Moment hierarchy for a compass-type model on the triangle-decorated body-centred cubic lattice, K = (−1, −1)

Spins 1/2 with Pauli matrices σ = (X, Y, Z) sit on the infinite body-centred cubic lattice with an extra site joined to both ends of every bond. Its 3D cell has five sites (A, B1 to B4), and A(1,0,0) is A shifted by (1,0,0) cells. Each cell's twelve bonds form two symmetry classes:
class 1, K₁ = −1: x-bonds A–A(1,0,0), A–A(0,1,0), A–A(0,0,1), A–A(1,1,1) (original bonds, making a connected net)
class 2, K₂ = −1: y-bonds A–B1(0,1,0), A–B2, A–B3, A–B4; z-bonds A–B1, A–B2(−1,0,0), A–B3(0,0,−1), A–B4(1,1,1) (making a connected net)
H = Σ K σᵞᵢσᵞⱼ counts each bond once. Here γ is the bond's own axis. Bound the ground-state energy per site, e.

Bounds and proved ranges are rounded outwards (lower ends down, upper ends up), and a tiny safety margin can shift even round values. Gaps and percentages come from the printed numbers.

Let k₁, k₂ be the means of ⟨σᵞσᵞ⟩ over each class. Then e = −0.8 k₁ − 1.6 k₂. A symmetry that permutes the bonds' axes permutes X, Y and Z with them, by a rotation that includes time reversal if the permutation is odd. Squares give a first bound. Products are symmetrized, so that anticommuting strings cancel, and a string outside H is bounded by ±1.
Call A site 0 and A(1,0,0), A(−1,0,0), A(0,1,0), A(0,−1,0), A(0,0,1), A(0,0,−1), A(1,1,1), A(−1,−1,−1), B2, B3, B4, B1(0,1,0), B1, B2(−1,0,0), B3(0,0,−1), B4(1,1,1) sites 1 to 16, with T₁ = X₀X₁+X₀X₂+X₀X₃+X₀X₄+X₀X₅+X₀X₆+X₀X₇+X₀X₈ and T₂ = Y₀Y₉+Y₀Y₁₀+Y₀Y₁₁+Y₀Y₁₂+Z₀Z₁₃+Z₀Z₁₄+Z₀Z₁₅+Z₀Z₁₆. For V = −6.9 + 0.5 T₁ + T₂,
  0 ≤ V² = 47.61 − 6.9 T₁ − 13.8 T₂ + 0.25 T₁² + T₁T₂ + T₂².
On average T₁ = 8k₁, T₂ = 8k₂, T₁² ≤ 64, T₁T₂ = 0 and T₂² ≤ 32, so −55.2 k₁ − 110.4 k₂ ≥ −95.61.
Multiplying by 1/69 gives e ≥ −1.3857.

Any state bounds e from above. These repeat a unit along the given cell vectors, perhaps with commuting or disjoint gates on top, so that interval arithmetic can evaluate them on the infinite lattice.
optimized unit | repeated by | e ≤
five unentangled spins | (1,0,0) (0,1,0) (0,0,1) | −1 + 10⁻⁶
five spins with 12 commuting gates exp(−iθSᶻSᶻ), one a bond, in local axes | (1,0,0) (0,1,0) (0,0,1) | −1.0490
one 15-site cluster | (1,1,3) (1,0,0) (0,1,0) | −1.0356
one 15-site cluster joined by three 4-site gates | (1,1,3) (1,0,0) (0,1,0) | −1.0596

The matrix ⟨P†Q⟩ over any list of operators is positive semidefinite in every state. A ground state averaged over symmetries keeps its energy, so entries can be equated under translations and 48 point operations, and many vanish or coincide by spin symmetries and time reversal. Optimizing over the remaining entries, or moments, is a semidefinite program, whose dual certificate is verified in interval arithmetic. Lists are centred on A and B1, with 1 included, and reach is the sum of an operator's sites' distances from the centre, in bonds. For example, with A, A(1,0,0), B2, B1 as sites 0 to 3, the matrix's real part includes
P \ Q | X₀ | X₁ | iY₀Z₃ | iZ₀Y₂
X₀ | 1 | k₁ | −k₂ | k₂
X₁ | k₁ | 1 | 0 | 0
iY₀Z₃ | −k₂ | 0 | 1 | 0
iZ₀Y₂ | k₂ | 0 | 0 | 1

rung | operators added (how many at each centre) | moments | e ≥ | relative gap to −1.0596 | uncertified k₁, k₂ | seconds
1 | X, Y, Z to reach 1 (51+9); H's own bond strings to reach 1 (16+2) | 6 | −1.3857 | 31% | 0.58, 0.58 | <0.1
2 | X, Y, Z to reach 2 (297+93); H's own bond strings to reach 2 (24+3) | 24 | −1.3857 | 31% | 0.58, 0.58 | <0.1
3 | other Pauli strings on bonds to reach 3 (1088+248) | 93 | −1.1801 | 11% | 0.62, 0.43 | 0.1
4 | products of spins two steps apart to reach 2 (1746+252) | 315 | −1.1019 | 4.0% | 0.63, 0.37 | 0.4
5 | three-spin products to reach 2 (3240+27) | 315 | −1.0966 | 3.5% | 0.61, 0.38 | 2
6 | H's own bond strings to reach 4 (192+57); other Pauli strings on bonds to reach 4 (1536+456); products of spins two steps apart to reach 3 (3618+504); three-spin products to reach 3 (6264+783) | 1108 | −1.0870 | 2.6% | 0.63, 0.36 | 17
Three-spin products live on connected triples.

Starting from rung 5's −1.0966, each group of operators is either dropped or extended by one shell, and the extensions' gains were used to choose rung 6:
operators | e ≥ if dropped | next reach (how many) | moments | e ≥ if extended
X, Y, Z | −1.1070 | not run | – | –
H's own bond strings | −1.0966 | 3 (136+31) | 530 | −1.0959
other Pauli strings on bonds | −1.1099 | 4 (1536+456) | 421 | −1.0939
products of spins two steps apart | −1.1189 | 3 (3618+504) | 641 | −1.0937
three-spin products | −1.1019 | 3 (6264+783) | 530 | −1.0903
Dropping products of spins two steps apart costs most, 0.0223 or 60% of that rung's gap. Of the extensions that were run, that of three-spin products gains most, 0.0063 or 17% of that rung's gap.

Rung 6 raises the −1.3857 worked out above to −1.0870, with a separate certificate that isn't printed. So −1.0870 ≤ e ≤ −1.0596, which is 0.0596 to 0.0870 below the unentangled state's −1. Minimizing and maximizing a mean under rung 5 and e ≤ −1.0596 bounds it too.
symmetry-averaged mean | rung 6, uncertified | best trial state | proved range
k₁ | 0.635 | 0.686 | 0.323 to 0.835
k₂ | 0.362 | 0.320 | 0.244 to 0.501

At other values of K₂, rung 5 and a state with commuting gates, its repeating unit and angles chosen afresh for each row, give these bounds, beside the rung's uncertified means:
K₂ | e ≥ | e ≤ | relative gap | k₁ | k₂
−1.75 | −1.6775 | −1.5612 | 7.4% | 0.17 | 0.55
−1.5 | −1.4619 | −1.3591 | 7.6% | 0.26 | 0.52
−1.25 | −1.2648 | −1.1886 | 6.4% | 0.43 | 0.46
−0.75 | −0.9643 | −0.9402 | 2.6% | 0.78 | 0.28
−0.5 | −0.8718 | −0.8624 | 1.1% | 0.91 | 0.18
0 | −0.8001 | −0.7999 | 0.025% | 1.00 | 0.00